Energy bounds for the spin-½ XX chain with Fibonacci bonds

An infinite chain has spins Sₙ of length ½ (ħ = 1). A bond of type A adds 0.5 (SˣₙSˣₙ₊₁ + SʸₙSʸₙ₊₁) to H, and one of type B adds SˣₙSˣₙ₊₁ + SʸₙSʸₙ₊₁. The letters are those of the infinite word that A → AB, B → A generates. Bound the ground-state energy per site, e.

Bounds are rounded outwards (lower ones down, upper ones up). Gaps come from the printed bounds.

The word begins ABAABABAABAABABAABABAABA. The letter counts transform by [[1, 1], [1, 0]], with leading eigenvalue (1 + √5)/2, so A and B have frequencies (−1 + √5)/2 and (3 − √5)/2. Counting longer words in the substituted ones gives theirs likewise. Share each term equally among the windows of three spins that hold it. H is the sum of the windows' operators, so e is at least the mean of their lowest levels.

bonds | frequency | operator | lowest level
AA | −2 + √5 | 0.25 (Sˣ₁Sˣ₂ + Sʸ₁Sʸ₂) + 0.25 (Sˣ₂Sˣ₃ + Sʸ₂Sʸ₃) | −√2/8 ≈ −0.1768
AB | (3 − √5)/2 | 0.25 (Sˣ₁Sˣ₂ + Sʸ₁Sʸ₂) + 0.5 (Sˣ₂Sˣ₃ + Sʸ₂Sʸ₃) | −√5/8 ≈ −0.2795
BA | (3 − √5)/2 | 0.5 (Sˣ₁Sˣ₂ + Sʸ₁Sʸ₂) + 0.25 (Sˣ₂Sˣ₃ + Sʸ₂Sʸ₃) | −√5/8 ≈ −0.2795

So e ≥ −0.2553.

On four spins equal shares give −0.2646. Shares may depend on the word, if they still add up along the chain. These optimized and rounded ones do better:

bonds | frequency | operator | lowest level
AAB | −2 + √5 | 0.5 (Sˣ₂Sˣ₃ + Sʸ₂Sʸ₃) + 0.5 (Sˣ₃Sˣ₄ + Sʸ₃Sʸ₄) | −√2/4 ≈ −0.35355
ABA | (3 − √5)/2 | 0 | 0
BAA | −2 + √5 | 0.5 (Sˣ₁Sˣ₂ + Sʸ₁Sʸ₂) + 0.5 (Sˣ₂Sˣ₃ + Sʸ₂Sʸ₃) | −√2/4 ≈ −0.35355
BAB | (7 − 3√5)/2 | 0.5 (Sˣ₁Sˣ₂ + Sʸ₁Sʸ₂) + 0.5 (Sˣ₂Sˣ₃ + Sʸ₂Sʸ₃) + 0.5 (Sˣ₃Sˣ₄ + Sʸ₃Sʸ₄) | −√5/4 ≈ −0.55902

So e ≥ −0.2485.

On five spins equal shares give −0.2473. These optimized and rounded ones do better:

bonds | frequency | operator | lowest level
AABA | −2 + √5 | 0.05 (Sˣ₁Sˣ₂ + Sʸ₁Sʸ₂) + 0.15 (Sˣ₂Sˣ₃ + Sʸ₂Sʸ₃) + 0.3 (Sˣ₃Sˣ₄ + Sʸ₃Sʸ₄) + 0.1 (Sˣ₄Sˣ₅ + Sʸ₄Sʸ₅) | −0.2053
ABAA | −2 + √5 | 0.1 (Sˣ₁Sˣ₂ + Sʸ₁Sʸ₂) + 0.3 (Sˣ₂Sˣ₃ + Sʸ₂Sʸ₃) + 0.15 (Sˣ₃Sˣ₄ + Sʸ₃Sʸ₄) + 0.05 (Sˣ₄Sˣ₅ + Sʸ₄Sʸ₅) | −0.2053
ABAB | (7 − 3√5)/2 | 0.1 (Sˣ₁Sˣ₂ + Sʸ₁Sʸ₂) + 0.4 (Sˣ₂Sˣ₃ + Sʸ₂Sʸ₃) + 0.15 (Sˣ₃Sˣ₄ + Sʸ₃Sʸ₄) + 0.1 (Sˣ₄Sˣ₅ + Sʸ₄Sʸ₅) | −(2 + √77)/40 ≈ −0.2694
BAAB | −2 + √5 | 0.2 (Sˣ₁Sˣ₂ + Sʸ₁Sʸ₂) + 0.2 (Sˣ₂Sˣ₃ + Sʸ₂Sʸ₃) + 0.2 (Sˣ₃Sˣ₄ + Sʸ₃Sʸ₄) + 0.2 (Sˣ₄Sˣ₅ + Sʸ₄Sʸ₅) | −(1 + √3)/10 ≈ −0.2732
BABA | (7 − 3√5)/2 | 0.1 (Sˣ₁Sˣ₂ + Sʸ₁Sʸ₂) + 0.15 (Sˣ₂Sˣ₃ + Sʸ₂Sʸ₃) + 0.4 (Sˣ₃Sˣ₄ + Sʸ₃Sʸ₄) + 0.1 (Sˣ₄Sˣ₅ + Sʸ₄Sʸ₅) | −(2 + √77)/40 ≈ −0.2694

So e ≥ −0.2401.

From above, cut the chain into blocks in symmetrized ground states, so that cut bonds average to zero. For example, open blocks have ground energies −0.250 for A, −0.500 for B, −0.791 for AAB, −0.707 for ABA and −1.031 for BAB. Optimized cuts give e ≤ −0.190 for blocks of up to 2 spins, −0.215 for 4, −0.221 for 6, −0.224 for 8, −0.2250 for 10, −0.2259 for 12 and −0.2269 for 14. With up to six, the main blocks are BAABA (33% of the spins), BAAB (28%) and ABAAB (21%). After 15 substitutions A and B become blocks of 1597 and 987 spins that tile the chain with the frequencies of A and B. On them, matrix-product states of bond dimension 16 have energies of at most −368.50 and −227.87, so the mean energy over the mean length gives e ≤ −0.2307.

In the optimized lower bounds below, each window may pass to the next any operator on their common spins, which can beat the shares printed above. A gap is the distance to −0.2307, as a fraction of |e| ≈ 0.2307.

spins | words | equal shares | gap | optimized | gap | time
3 | 3 | −0.2553 | 11% | −0.2553 | 11% | 0.1 s
4 | 4 | −0.2646 | 15% | −0.2485 | 7.7% | 0.4 s
5 | 5 | −0.2473 | 7.2% | −0.2399 | 4.0% | 0.5 s
6 | 6 | −0.251 | 8.8% | −0.2367 | 2.6% | 1 s
7 | 7 | −0.243 | 5.3% | −0.2347 | 1.7% | 8 s

Hence −0.2347 ≤ e ≤ −0.2307. The lower bound comes from the optimized windows of seven spins in this table, by a separate certificate that is not printed.